Sums of squares for the gap of a 4-state chain with a matrix-product ground state

On an infinite chain with the states |0⟩, |1⟩, |2⟩, |3⟩, Ω has amplitudes ⋯A(s₁)A(s₂)⋯, where
A(0) = [[1,−1], [0,0]]
A(1) = [[1,0], [−2,0]]
A(2) = [[0,1], [1,1]]
A(3) = [[1,−2], [1,−2]]
In H = Σhᵢ, each h projects 2 adjacent sites on the kernel of their density matrix in Ω. Bound the bulk gap Δ.

All bounds are rounded outwards (lower ones down, upper ones up). The percentage width comes from the printed bounds, as does the factor after “at least”, which is rounded down.

The entries of A(s₁)A(s₂) give the 2-site states that occur in Ω:
(1,1): |00⟩ + 3|01⟩ − |02⟩ + |10⟩ + |11⟩ + |13⟩ − 2|21⟩ + |22⟩ + |23⟩ + |30⟩ + 5|31⟩ − 2|32⟩ − |33⟩
(1,2): −|00⟩ − |10⟩ + |12⟩ − 2|13⟩ + |22⟩ − 2|23⟩ − |30⟩ − |32⟩ + 2|33⟩
(2,1): −2|10⟩ − 2|11⟩ − 2|13⟩ + |20⟩ − |21⟩ + |22⟩ + 2|23⟩ + |30⟩ + 5|31⟩ − 2|32⟩ − |33⟩
(2,2): 2|10⟩ − 2|12⟩ + 4|13⟩ − |20⟩ + 2|22⟩ − 4|23⟩ − |30⟩ − |32⟩ + 2|33⟩
They span 4 of 16 dimensions. Products of length 1 span all 2×2 matrices and 2 sites have exactly 4 zero-energy states. So on any longer stretch those differ only by their end indices, and Ω is the infinite chain's only one. The range of h, split into the parts P that it does not mix, is the orthogonal complement, spanned by these vectors:
P₁: |03⟩
P₂: |00⟩ + |20⟩ − |30⟩; |10⟩ − |11⟩ + |12⟩; |10⟩ − |12⟩ − |13⟩; |02⟩ − |20⟩ − |22⟩ − |32⟩; |01⟩ − |11⟩ + |30⟩ − |31⟩ − |32⟩; |01⟩ − |11⟩ + |30⟩ + |32⟩ + |33⟩; |00⟩ − |01⟩ + |11⟩ + |22⟩ + |23⟩ + |33⟩; |00⟩ − |01⟩ + |12⟩ − |21⟩ − |23⟩ − |33⟩; |00⟩ − |02⟩ + |20⟩ + |21⟩ + |30⟩ + |33⟩; |00⟩ − |10⟩ − 2|20⟩; |02⟩ + |11⟩ + |20⟩ + |21⟩ + |22⟩ + |30⟩

The transfer map E(X) = ΣA(s)XA(s)ᵀ is [[3,−3,−3,6], [−1,−2,−1,5], [−1,−1,−2,5], [6,−1,−1,5]] on X₁₁,X₁₂,X₂₁,X₂₂. From (x + 1)(x³ − 5x² − 41x + 105) = 0 its top eigenvalue is λ = 8.394, with left eigenvector L = [[1,−0.3325], [−0.3325,0.7882]] and right R = [[1,0.5466], [0.5466,1.446]]. The next in modulus is −5.62, so the correlation length is 2.49.

One site has density matrix [[0.091,0.051,−0.050,0.101], [0.051,0.368,−0.137,0.002], [−0.050,−0.137,0.195,−0.180], [0.101,0.002,−0.180,0.346]]. A single mode Σₓe^(ikx)(Oₓ − ⟨O⟩)Ω is orthogonal to Ω, so Δ is at most its energy f/S, where f and S are the Fourier sums over all x of ⟨O₀†HOₓ⟩ and of the connected Cₓ = ⟨O₀†Oₓ⟩. Cₓ and S come from unrounded values. The 9 best distinct bounds from the |s⟩⟨t|, with k the best multiple of π/2 or π/3 for each O:
O | ⟨O⟩ | C₀, C₁, C₂ | f | k | S | Δ ≤
|0⟩⟨0| | 0.0907 | 0.0825, 0.00258, 0.00593 | 0.121 + 0.00751 cos k | π | 0.104 | 1.10
|0⟩⟨3| | 0.101 | 0.336, −0.0102, 0.0142 | 0.504 + 0.000889 cos k | π | 0.440 | 1.15
|1⟩⟨0| | 0.0506 | 0.0882, 0.0155, 0.00175 | 0.10147 + 0.010248 cos k | 0 | 0.12470 | 0.896
|1⟩⟨1| | 0.368 | 0.233, −0.0914, 0.0683 | 0.1336 − 0.008689 cos k | π | 0.8197 | 0.174
|1⟩⟨2| | −0.137 | 0.176, −0.0250, 0.0180 | 0.160 − 0.00579 cos k | π | 0.337 | 0.492
|2⟩⟨1| | −0.137 | 0.349, −0.0250, 0.0180 | 0.4735 − 0.008967 cos k | π | 0.5093 | 0.948
|3⟩⟨0| | 0.101 | 0.0806, −0.0102, 0.0142 | 0.0709 + 0.00329 cos k | π | 0.184 | 0.368
|3⟩⟨2| | −0.180 | 0.163, −0.000287, 0.00990 | 0.1876 + 0.003733 cos k | π | 0.2120 | 0.868
|3⟩⟨3| | 0.346 | 0.226, −0.0787, 0.0521 | 0.1997 − 0.005209 cos k | π | 0.6997 | 0.293
Optimizing a plane wave of one tensor B that replaces the A's on 1, 2, 3, 4 sites (12, 48, 192, 768 parameters, 2 s) gives Δ ≤ 0.0446, 0.0444, 0.0443, 0.0443 at k = π.

Lower bounds. Let εₘ be the least nonzero level of m consecutive terms with open ends. Terms more than 1 apart commute, so their products are ≥ 0, and ‖h‖ ≤ 1. Squaring the block and adding its translates, as Knabe did, then gives Δ ≥ (mεₘ − 1)/(m − 1), which no length below makes positive. More flexibly, a semidefinite program makes Σᵢⱼhᵢhⱼ/(m − |i − j|) − γΣhᵢ/m + Y⊗1 − 1⊗Y ≥ 0 on the block, where Y acts on the excited states of m − 1 terms, within each class of strings that they connect. Over all translates Y cancels and only distant products are missing, so H² ≥ γH and Δ ≥ γ.
m | largest matrix | εₘ ≥ | unknowns in Y | γ | seconds
2 | 64 | 0.2256 | 67 | 0.0205 | 0.07
3 | 256 | 0.1877 | 1830 | 0.0424 | 4

What mattered at m = 3. Each version of that inequality is limited by a worst block state (uncertified), whose products at distance 0, 1, … add up to about the best γ, in units of its energy. With Y = 0 it has 31, 50, 19% of its energy on successive terms, whereas Y forces equal shares.
version | % of its energy in the leading parts of h | products by distance | γ
Y = 0 | P₂: 92, P₁: 8 | 1.000, −1.220, 0.006 | none
no products beyond distance 1 | P₂: 91, P₁: 9 | 1.0000, −0.9727 | 0.0273
full | P₂: 91, P₁: 9 | 1.0000, −0.9619, 0.0044 | 0.0424
The best trial state puts 9, 91% of its energy in P₁, P₂.

So 0.0424 ≤ Δ ≤ 0.0443, a width of 4.3% of the upper bound. The level ε₃ exceeds Δ by a factor of at least 4.2. A ring of 7 sites has gap 0.0972 (uncertified), but these bounds are for the infinite chain.